Partition function of an Ising spin glass on a 2×6 grid with both diagonals

Spins σ = ±1 on sites a to l have H = −ΣJσσ′ over 26 bonds.
J = 1: ag, bc, bg, bh, cd, ch, de, dk, fl
J = −1: ci, cj, ek, el, gh, hi, ij, jk
J = 3: ab, bi, dj, ej, kl
J = −3: ah, di, ef, fk
Bound ln Z at kT = 4.

Bounds are rounded outwards (lower ones down, upper ones up), and the gaps between them come from the printed numbers.

As a trial state, keep only the tree ab, ag, ah, bi, ch, di, dj, ef, ej, el, kl. Correlations multiply along it, with t₁ = tanh(1/4) = 0.2449 and t₃ = tanh(3/4) = 0.6351, so the other bonds' J⟨σσ⟩ are: bc via ah, −t₁t₃²; bg via a, t₁t₃; bh via a, −t₃²; cd via habi, t₁t₃⁴; ci via hab, t₁t₃³; cj via habid, −t₁t₃⁵; de via j, t₃²; dk via jel, −t₁t₃³; ek via l, t₁t₃; fk via el, −3t₁t₃²; fl via e, t₁t₃; gh via a, t₁t₃; hi via ab, t₃³; ij via d, t₃²; jk via el, t₁t₃². Gibbs–Bogoliubov adds (4t₁t₃ + t₃² − 3t₁t₃² + t₃³ + t₁t₃⁴ − t₁t₃⁵)/T to 12 ln 2 + 8 ln cosh(3/4) + 3 ln cosh(1/4), so ln Z ≥ 10.726. Retuning the tree's correlations gives 10.825, with ag moving most, to 0.53.

If a random tree contains each bond with probability ρ, then H is the mean of tree models with couplings J/ρ, and convexity bounds ln Z from above. With the three trees
ab, ag, bc, bi, cd, dk, ef, ek, fl, hi, jk
ab, ah, ch, cj, de, dj, el, fk, gh, ij, kl
ah, bg, bh, bi, ci, di, dj, ef, ej, fk, kl
equally likely, ln Z ≤ 12 ln 2 + (14/3) ln cosh(9/8) + (17/3) ln cosh(3/4) + (2/3) ln cosh(9/4) ≤ 13.310. Weighting all spanning trees by Π|J| makes ρ = |J| times the effective resistance: it runs from about 0.22 on ek to about 0.67 on kl. The unrounded values give 13.228.

Any n sites can hold Σρ ≤ n − 1, and within that limit the best ρ evens out |J|/ρ. Taking the densest part each time, and then contracting it, gives the bonds among d, e, f, j, k, l, with Σ|J| = 21 for five tree bonds; then ab, ah, bc, bh, bi, cd, ch, ci, cj, di, hi, ij, with Σ|J| = 20 for five tree bonds; then ag, bg, gh, with Σ|J| = 3 for one tree bond. So ln Z ≤ 12 ln 2 + 5 ln cosh(21/20) + 5 ln cosh(1) + ln cosh(3/4) ≤ 13.107, whatever the signs.

Splitting Z by the relative signs of some spins merges them into one, which feels the sum of their fields. Each line bounds one branch's ln Z with its own best ρ, after any constant ΣJσσ′/T among the merged spins.
e = k: field 2d − 6f + 2j + 2l; −1/4 + 11 ln 2 + ln cosh(3/2) + 7 ln cosh(27/28) + 2 ln cosh(3/4) ≤ 11.595
e = −k: field 4j − 4l; 1/4 + 11 ln 2 + 2 ln cosh(1) + 6 ln cosh(23/24) + ln cosh(3/4) + ln cosh(1/4) ≤ 11.446
e = k = f: field 2d + 2j + 3l; −7/4 + 10 ln 2 + 7 ln cosh(27/28) + 2 ln cosh(3/4) ≤ 8.546
e = k = −f: field 2d + 2j + l; 5/4 + 10 ln 2 + 7 ln cosh(27/28) + ln cosh(3/4) + ln cosh(1/4) ≤ 11.319
e = −k = f: field 4j − 3l; 1/4 + 10 ln 2 + ln cosh(1) + 6 ln cosh(23/24) + 2 ln cosh(3/4) ≤ 10.547
e = −k = −f: field 4j − 5l; 1/4 + 10 ln 2 + ln cosh(5/4) + ln cosh(1) + 6 ln cosh(23/24) + ln cosh(3/4) ≤ 10.924
The table sums Z over these branches and those of further splits, giving each its own retuned tree for the lower bound. The spins are picked greedily for the upper bound, in an untimed search. Gaps are relative to ln Z − 12 ln 2, which by enumeration is 2.744.
spins merged | ln Z ≥ | ln Z ≤ | gap | time
ek | 10.939 | 12.217 | 47% | 0.1 s
ekf | 10.953 | 12.107 | 42% | 0.2 s
ekfd | 10.967 | 12.059 | 40% | 0.4 s
ekfdj | 10.985 | 11.725 | 27% | 0.7 s
ekfdjb | 10.995 | 11.682 | 25% | 1 s
ekfdjbh | 11.056 | 11.118 | 2.3% | 1 s
ekfdjbhc | 11.059 | 11.069 | 0.36% | 1 s

Of 20 rings of 3 bonds, 10 are frustrated; of 31 rings of 4 bonds, 18 are frustrated. Enumeration gives the levels −30 (×4), −28 (×8), −26 (×4), −24 (×6), … and ln Z = 11.062. Bethe's choice ρ = 1 gives 11.168, which the bounds already show to be too high. At other temperatures, without branching, ln Z is bounded as follows.
T | tree ≥ | exact | reweighted ≤
16 | 8.47 | 8.51 | 8.67
8 | 8.96 | 9.06 | 9.65
2 | 16.96 | 17.21 | 22.91
1 | 31.52 | 31.65 | 44.70